Grand potential of free fermions on a two-dimensional net with coordination 3, 5 and 6 at T = 1

The infinite net has sites A, B and C in each cell (r₁,r₂). The bonds are A–A(0,1), A–B, A–C, A–C(0,−1), B–C(1,−1), B–C(1,1), C–C(0,1) and their translates, where a bare letter means cell 0. Spinless fermions hop with the one-particle matrix h, whose elements are −1 on every bond, at zero chemical potential. With Boltzmann's constant 1, bound W = −T ln 2 − Ω, where Ω is the grand potential per site.

Bounds are rounded outwards (lower ones down, upper ones up), and the gaps between them come from the printed numbers.

Over h's eigenvalues ε, Ω = ⟨ε⟩/2 − T⟨ln 2cosh(ε/2T)⟩. So W is the mean of g(x) = ln cosh((1/2)√x) over the spectrum of x = h². As a sum of T ln(1 + x/ν²) over Matsubara frequencies ν, g has derivatives of alternating sign. The absolute entries of h map the site weights (6, 4, 7) to (30, 20, 34), at most 5 times as much, so x ≤ 25.

Summing the squares in a row of hᵏ gives the diagonal of h²ᵏ.
At A, h²: 5×1² = 5; h⁴: 5² + 4×2² + 12×1² = 53; h⁶: 2×12² + 2×11² + 7² + 6² + 2×5² + 5×4² + 2×3² + 8×2² + 12×1² = 807; h⁸: 53² + 2×40² + 2×36² + 2×27² + 2×23² + 2×18² + 6×17² + 2×11² + 4×7² + 5×6² + 2×5² + 5×4² + 12×3² + 5×2² + 8×1² = 14383.
At B, h²: 3×1² = 3; h⁴: 3² + 2² + 12×1² = 25; h⁶: 2×9² + 7² + 4×4² + 13×2² + 14×1² = 341; h⁸: 34² + 25² + 2×20² + 2×18² + 4×17² + 2×14² + 2×13² + 2×9² + 3×6² + 4×5² + 8×4² + 8×3² + 12×2² + 10×1² = 5743.
At C, h²: 6×1² = 6; h⁴: 6² + 7×2² + 8×1² = 72; h⁶: 2×15² + 2×12² + 2×9² + 6² + 2×5² + 3×4² + 4×3² + 9×2² + 10×1² = 1116; h⁸: 72² + 2×40² + 2×38² + 2×36² + 34² + 2×29² + 2×20² + 2×17² + 2×14² + 2×11² + 2×9² + 2×8² + 2×7² + 6×6² + 4×5² + 3×4² + 12×3² + 7×2² + 6×1² = 19608.

For k = 0, 1, …, the moments mₖ = ⟨xᵏ⟩ begin 1, 14/3, 50, 2264/3, 39734/3, 755084/3, 5024092, 310998548/3. The means of (25 − x)xᵏ begin 61/3, 200/3, 1486/3, 5622, 79422, 3804824/3.

A Gauss, Radau or Lobatto rule replaces the spectrum by a few weighted nodes with the same moments up to order K, fixing none, one or both ends of x's range as nodes. The others are the roots of a polynomial that is orthogonal under the weight which vanishes at those ends. The rule integrates a Hermite interpolant of g, whose remainder has one sign, so rules with a node at 0 give lower bounds and the others upper bounds.
K = 1: Lobatto gives (61/75) g(0) + (14/75) g(25), so W ≥ 0.338.
   Gauss gives g(14/3), so W ≤ 0.497.
K = 2: Radau gives (127/225) g(0) + (98/225) g(75/7), so W ≥ 0.427.
   Radau gives 0.9361 g(200/61) + (254/3975) g(25) ≈ 0.3404 + 0.1159, so W ≤ 0.457.
K = 3: Lobatto gives 0.4544 g(0) + 0.5107 g(743/100) + 0.03489 g(25) ≈ 0 + 0.3744 + 0.0633, so W ≥ 0.4377.
   Gauss, from the roots of 127x² − 2346x + 4598, gives 0.82605 g(2.2289) + 0.173946 g(16.2436) ≈ 0.21149 + 0.23302, so W ≤ 0.4446.
K = 4: Radau, from the roots of 121x² − 2851x + 10979, gives 0.3392 g(0) + 0.555274 g(4.84873) + 0.10550 g(18.713) ≈ 0 + 0.28471 + 0.15645, so W ≥ 0.4411.
   Radau, from the roots of 25323x² − 365813x + 582502, gives 0.758983 g(1.8222) + 0.221534 g(12.624) + 0.0194829 g(25) ≈ 0.1612 + 0.2463 + 0.0353, so W ≤ 0.4428.
K = 5: Lobatto, from the roots of 291251x² − 5647581x + 17400330, gives 0.279461 g(0) + 0.5687206 g(3.84243) + 0.1390310 g(15.5483) + 0.01278781 g(25) ≈ 0 + 0.23813 + 0.18041 + 0.02319, so W ≥ 0.44173.
   Gauss, from the roots of 212287x³ − 6544788x² + 47762831x − 55859734, gives 0.6707159 g(1.440617) + 0.26330067 g(8.9258072) + 0.065983455 g(20.463481) ≈ 0.1141587 + 0.2237623 + 0.1042191, so W ≤ 0.44215.

Gaps are relative to the last row's midpoint, W ≈ 0.442, and K = 9 is skipped.
K | W ≥ | W ≤ | gap/W
6 | 0.44191 | 0.44202 | 0.025%
7 | 0.441943 | 0.441971 | 0.0063%
8 | 0.4419531 | 0.4419606 | 0.0017%
10 | 0.44195613 | 0.44195669 | 0.00013%
11 | 0.44195628 | 0.44195644 | 3.6×10⁻⁵%
These rules and 20 exact moments took 0.1 s. The high-temperature series begins 7/12 − 25/96 + 283/1080 − 337739/967680 ≈ 0.2359, with growing terms from the second on. At K = 8, knowing only x ≤ 50 gives W ≤ 0.4419655, and having no ceiling W ≤ 0.4419708, which multiply the gap by 1.7 and 2.4.

Now reverse the hopping's sign on the A–A(0,1) bonds.
At A, h²: 5×1² = 5; h⁴: 5² + 12×1² = 37; h⁶: 2×8² + 3×7² + 2×3² + 5×2² + 14×1² = 327.
At B, h²: 3×1² = 3; h⁴: 3² + 2² + 12×1² = 25; h⁶: 2×9² + 7² + 7×2² + 14×1² = 253.
At C, h²: 6×1² = 6; h⁴: 6² + 3×2² + 8×1² = 56; h⁶: 2×11² + 2×9² + 2×8² + 4×3² + 6×2² + 12×1² = 604.
The moments become 1, 14/3, 118/3, 1184/3, 13238/3, 159284/3, …, first differing at m₂. With the same K for both models, it takes K = 3 to prove that this lowers Ω, by W ≥ 0.4528 against the old bound, W ≤ 0.4446.